Ground-state bootstrap of a Kerr oscillator with two-photon driving

A bosonic mode a has, with no cut-off on the number of quanta,
  H = a†²a² − a†a + 2(a†² + a²) − 0.25(a†²a + a†a²) − 0.1(a†³a + a†a³).
Bound its lowest eigenvalue E₀ on both sides.

Bounds, including derived ones, are rounded outwards (lower ones down, upper ones up). Widths and growth factors come from the printed numbers, and keep two significant digits.

Means are taken in a ground state, averaged over complex conjugation, so they are real. The equation of motion is
  [a, H] = −0.3a†²a + 2a†a² − 0.1a³ − 0.5a†a − 0.25a² + 4a† − a
For y(m, n) = ⟨a†ᵐaⁿ⟩, stationarity is the recursion
  −0.1(m − 3n) y(m + 2, n) + 2(m − n) y(m + 1, n + 1) − 0.1(3m − n) y(m, n + 2) − 0.25(m − 2n) y(m + 1, n) − 0.25(2m − n) y(m, n + 1) + 0.1n(3n − 43) y(m + 1, n − 1) + (m − n)(m + n − 2) y(m, n) − 0.1m(3m − 43) y(m − 1, n + 1) + 0.25n(n − 1) y(m, n − 1) − 0.25m(m − 1) y(m − 1, n) + 0.1n(n − 1)(n − 22) y(m, n − 2) − 0.1m(m − 1)(m − 22) y(m − 2, n) = 0
Some of its first cases, as ⟨[O, H]⟩ = 0, are
  O = a: −0.1⟨a³⟩ + 1.7⟨a†a²⟩ − 0.25⟨a²⟩ − 0.5⟨a†a⟩ + 3⟨a⟩ = 0
  O = a²: −0.2⟨a⁴⟩ + 4⟨a†a³⟩ − 0.6⟨a†²a²⟩ − 0.5⟨a³⟩ − ⟨a†a²⟩ + 7.4⟨a†a⟩ − 0.5⟨a⟩ + 4 = 0
  O = a†a²: 0.1⟨a†a⁴⟩ + 1.5⟨a†²a³⟩ − 0.75⟨a†²a²⟩ − 4⟨a³⟩ + 8.4⟨a†a²⟩ − 0.5⟨a†a⟩ + 4⟨a⟩ = 0
  O = a³: −0.3⟨a⁵⟩ + 6⟨a†a⁴⟩ − 0.9⟨a†²a³⟩ − 0.75⟨a⁴⟩ − 1.5⟨a†a³⟩ + 3⟨a³⟩ + 10.2⟨a†a²⟩ − 1.5⟨a²⟩ + 11.4⟨a⟩ = 0
No operator lowers the ground energy, so ⟨O†[H, O]⟩ ≥ 0:
  O = a: 0.4⟨a†a³⟩ − 2⟨a†²a²⟩ + 0.75⟨a†a²⟩ − 4⟨a²⟩ + ⟨a†a⟩ ≥ 0
  O = a†: −0.4⟨a†a³⟩ + 2⟨a†²a²⟩ − 0.75⟨a†a²⟩ + 3.4⟨a²⟩ + 3⟨a†a⟩ − ⟨a⟩ − 1 ≥ 0
  O = a†a: 0.4⟨a†a³⟩ + 0.25⟨a†a²⟩ − 8⟨a²⟩ ≥ 0
  O = a²: 0.8⟨a†²a⁴⟩ − 4⟨a†³a³⟩ + 1.5⟨a†²a³⟩ − 7.4⟨a†a³⟩ + 0.5⟨a†a²⟩ − 4⟨a²⟩ ≥ 0
  O = a†²: −0.8⟨a†²a⁴⟩ + 4⟨a†³a³⟩ − 1.5⟨a†²a³⟩ + 3.4⟨a†a³⟩ + 24⟨a†²a²⟩ − 7.5⟨a†a²⟩ + 15.2⟨a²⟩ + 24⟨a†a⟩ − 6⟨a⟩ ≥ 0

For a short certificate, H equals −5.7 + v†Gv, where the positive pivots of G's Gaussian elimination show that it is a sum of squares:
  v = (a², a†a, a, a†, 1), G = [0.8336, −0.1, −0.1242, 0, 1.967; −0.1, 0.1664, −0.06236, −0.06344, −0.6272; −0.1242, −0.06236, 0.05994, 0.033, −0.0973; 0, −0.06344, 0.033, 0.02806, 0.16074; 1.967, −0.6272, −0.0973, 0.16074, 5.67194], pivots ≈ 0.83, 0.15, 0.0028, 0.0014, 0.039
So E₀ ≥ −5.7.

By themselves, squares O†O with O above degree 2 add nothing, since their leading terms can't cancel. They count in the rows that impose both ⟨O†O⟩ ≥ 0 and ⟨O†[H, O]⟩ ≥ 0. The table has the least and greatest ⟨H⟩ that the constraints allow, for all O up to a degree, from exactly checked semidefinite duals. The width between them is relative to 0.0949, the best upper bound's gain over the best coherent state, whose energy is about −5.2465.

constraints | free moments | lower | upper | width | seconds
squares only | 8 | −5.4273 | none | — | 0.009
both, degree 2 | 9 | −5.4273 | −2.4637 | 31 | 0.02
both, degree 3 | 12 | −5.3991 | −5.3054 | 0.99 | 0.04
both, degree 4 | 15 | −5.3413855 | −5.3197 | 0.23 | 0.07
both, degree 5 | 18 | −5.3413805470 | −5.3328 | 0.090 | 0.1
both, degree 6 | 21 | −5.3413805470 | −5.3413805468 | 2.1×10⁻⁹ | 0.4

A trial state with 70 oscillator states gives E₀ ≤ −5.3413805468. With constraints left out at degree 5, and a looser tolerance that alone can cost up to 10⁻⁹, each bound's distance from the opposite end of the best interval, [−5.3413805470, −5.3413805468], grows by the factor in brackets:

restriction | lower | upper
O above degree 2 only annihilates | −5.4158 (×3.7×10⁸) | −4.1812 (×140)
O above degree 2 has at most one creation operator | −5.341464 (×4.2×10⁵) | −5.3181 (×2.7)
⟨O†[H, O]⟩ ≥ 0 only to degree 4, stationarity kept | −5.3413805474 (×3.0) | −5.3202 (×2.5)
⟨O†O⟩ only to degree 4 | −5.3413805478 (×5.0) | −5.3233 (×2.1)

With ⟨H⟩ at most the trial state's energy, the constraints bound other means, beside uncertified values.

mean of | certified at degree 5 | an optimum with squares only
a†a | [2.18775, 2.18776] | 2.25
a†²a² | [4.34776, 4.34777] | 4.36
a† + a | [0.12167, 0.12168] | 0.039
a†² + a² | [−4.12137, −4.12136] | −4.12

The best coherent state, rounded to a = 0.1 + 1.4i, gives E₀ ≤ −5.2193. The ratio ⟨a†²a²⟩/⟨a†a⟩² is in [0.9083, 0.9084], so the number distribution is narrower than Poisson's.